Forces and potentials from energy bounds for ¹Σ⁺ and ³Σ⁺ in LiHeH₂⁵⁺ (line, R = 2.5 bohr)

Two electrons move in the continuum around fixed nuclei: He, Li, H(1) and H(2) lie on a line in that order, with spacing R, where R = 2.5. In atomic units Ĥ = h₁ + h₂ + 1/r₁₂, with h = −∇²/2 − 2/r_He − 3/r_Li − 1/r_H(1) − 1/r_H(2). Energies omit the nuclear repulsion, 1/2.5 + 3/2.5 + 6/2.5 + 2/5 + 3/5 + 2/7.5 ≈ 5.267. The point group is C∞v, of whose rotations about the z axis only multiples of 45° are used to sort the states. In each of the sectors ¹Σ⁺ (totally symmetric) and ³Σ⁺, the levels are E₀ ≤ E₁ ≤ …, with each multiplet counted once. What does an enclosure of E₀ prove about the exact state?

Bounds are rounded outwards (lower ones and ρ down, upper ones up), and the factor 2λ + 2c − s is rounded up. Relative widths come from the printed numbers.

Certified lower bounds on the levels of h include −5.903 (1σ), −3.578 (2σ), −2.632 (3σ) and −2.392 (4σ). Their sums bound the levels of Ĥ, as the repulsion is positive. Bazley's projection, 1/r₁₂ ≥ (Q r₁₂ Q)⁻¹ with Q spanned by the pairs of 32 orbitals, restores part of it:

sector | some low configurations without repulsion | Bazley's E₀ ≥ | Bazley's E₁ ≥
¹Σ⁺ | (1σ)² −11.806, 1σ 2σ −9.481, 1σ 3σ −8.535 | −10.236 | −9.051
³Σ⁺ | 1σ 2σ −9.481, 1σ 3σ −8.535, 1σ 4σ −8.295 | −9.059 | −8.019

A normalized ψ of K correlated Gaussians has λ = ⟨Ĥ⟩ and r = (Ĥ − λ)ψ. Even with half its kinetic energy, h is certified to stay above −12.8. So with T the electrons' kinetic energy and any s > 0, Ĥ + c ≥ (T + s)/2 for c = 25.6 + s/2. Given ρ ≤ E₁ and μ ≥ ⟨r|(Ĥ + c)⁻¹|r⟩, the weighted Temple inequality bounds λ − E₀ by ε = μ(ρ + c)/(ρ − λ). Where Bazley's bound on E₀ is closer, ε is the distance to that. The part χ of ψ orthogonal to the exact state lies above ρ and has ⟨χ|Ĥ − E₀|χ⟩ ≤ ε, so ‖χ‖² ≤ b = ε/(ρ − λ) and ⟨χ|T|χ⟩ ≤ τ = 2ε + (2λ + 2c − s)b. By hydrogen's inequality ⟨χ|1/r|χ⟩ ≤ ‖χ‖‖∇χ‖, its 1/r₁₂ is at most √(bτ), and its Σ1/r over both electrons twice that. For an operator A ≥ 0, √⟨A⟩ obeys the triangle inequality, so the exact mean lies between the two values (√⟨ψ|A|ψ⟩ ± √⟨χ|A|χ⟩)², once the larger is divided by 1 − b. Each step is rounded outwards, with μ covering the rounding of λ, and each ± has one more unit in its last digit for the rounding of the root before it.

¹Σ⁺ has ρ = −9.051, s = 5 and c = 28.1. Some smaller bases give:

K | λ | μ | ε | b | τ | √(T in ψ) ± √τ | exact T
32 | −10.0851 | 0.000646 | 0.0119 | 0.0116 | 0.384 | 2.693 ± 0.621 | [4.2, 11.2]
64 | −10.085444 | 5.42×10⁻⁵ | 0.000999 | 0.000966 | 0.0320 | 2.693 ± 0.180 | [6.3, 8.3]
128 | −10.0854640 | 4.06×10⁻⁶ | 0.0000748 | 7.24×10⁻⁵ | 0.00240 | 2.6928 ± 0.0491 | [6.98, 7.52]

At K = 256 (47 s), λ = −10.08546530 and μ = 5.32×10⁻⁷. Rounding up, ε = 0.00000980, b = 0.00000980/1.03446530 = 9.48×10⁻⁶, τ = 2·0.00000980 + 31.03·9.48×10⁻⁶ = 0.000314 and √(bτ) = 5.46×10⁻⁵.

A | mean in ψ | its root ± √(bound in χ) | exact mean | relative width
T | 7.25114 | 2.6928 ± 0.0179 | [7.15, 7.35] | 2.8%
1/r₁₂ | 1.559493 | 1.24880 ± 0.00740 | [1.541, 1.579] | 2.4%
Σ1/r_He | 0.81122 | 0.9007 ± 0.0106 | [0.792, 0.831] | 4.8%
Σ1/r_Li | 5.35938 | 2.3150 ± 0.0106 | [5.310, 5.409] | 1.8%
Σ1/r_H(1) | 0.79662 | 0.8925 ± 0.0106 | [0.777, 0.816] | 4.9%
Σ1/r_H(2) | 0.39889 | 0.6316 ± 0.0106 | [0.385, 0.413] | 7.0%

³Σ⁺ has ρ = −8.019, s = 5 and c = 28.1. Some smaller bases give:

K | λ | μ | ε | b | τ | √(T in ψ) ± √τ | exact T
32 | −9.0493 | 0.00101 | 0.0097 | 0.00942 | 0.332 | 2.548 ± 0.578 | [3.8, 9.9]
64 | −9.04978 | 8.77×10⁻⁵ | 0.00171 | 0.00166 | 0.0584 | 2.548 ± 0.243 | [5.3, 7.9]
128 | −9.049822 | 7.52×10⁻⁶ | 0.000147 | 0.000143 | 0.00503 | 2.5484 ± 0.0711 | [6.13, 6.87]

At K = 256 (47 s), λ = −9.0498252 and μ = 9.93×10⁻⁷. Rounding up, ε = 0.0000194, b = 0.0000194/1.0308252 = 1.89×10⁻⁵, τ = 2·0.0000194 + 33.11·1.89×10⁻⁵ = 0.000665 and √(bτ) = 0.000113.

A | mean in ψ | its root ± √(bound in χ) | exact mean | relative width
T | 6.49430 | 2.5484 ± 0.0259 | [6.36, 6.63] | 4.2%
1/r₁₂ | 0.41764 | 0.6463 ± 0.0108 | [0.403, 0.432] | 6.9%
Σ1/r_He | 2.37413 | 1.5408 ± 0.0152 | [2.327, 2.422] | 4.0%
Σ1/r_Li | 3.42401 | 1.8504 ± 0.0152 | [3.36, 3.49] | 3.8%
Σ1/r_H(1) | 0.60587 | 0.7784 ± 0.0152 | [0.582, 0.630] | 7.9%
Σ1/r_H(2) | 0.33562 | 0.5793 ± 0.0152 | [0.318, 0.354] | 11%

The total energy E is E₀ ∈ [λ − ε, λ] plus the centres' own [5.2666, 5.2667]. The virial theorem gives the force on a uniform stretch, −R dE/dR = E + ⟨T⟩:

state | E | E + ⟨T⟩ | dE/dR | the frame tends to
¹Σ⁺ | [−4.8189, −4.8187] | [2.3311, 2.5313] | [−1.013, −0.932] | expand
³Σ⁺ | [−3.7833, −3.7831] | [2.5767, 2.8469] | [−1.14, −1.03] | expand

The exact means are ordered as follows.
T: ³Σ⁺ < ¹Σ⁺
1/r₁₂: ³Σ⁺ < ¹Σ⁺
Σ1/r_He: ¹Σ⁺ < ³Σ⁺
Σ1/r_Li: ³Σ⁺ < ¹Σ⁺
Σ1/r_H(1): ³Σ⁺ < ¹Σ⁺
Σ1/r_H(2): ³Σ⁺ < ¹Σ⁺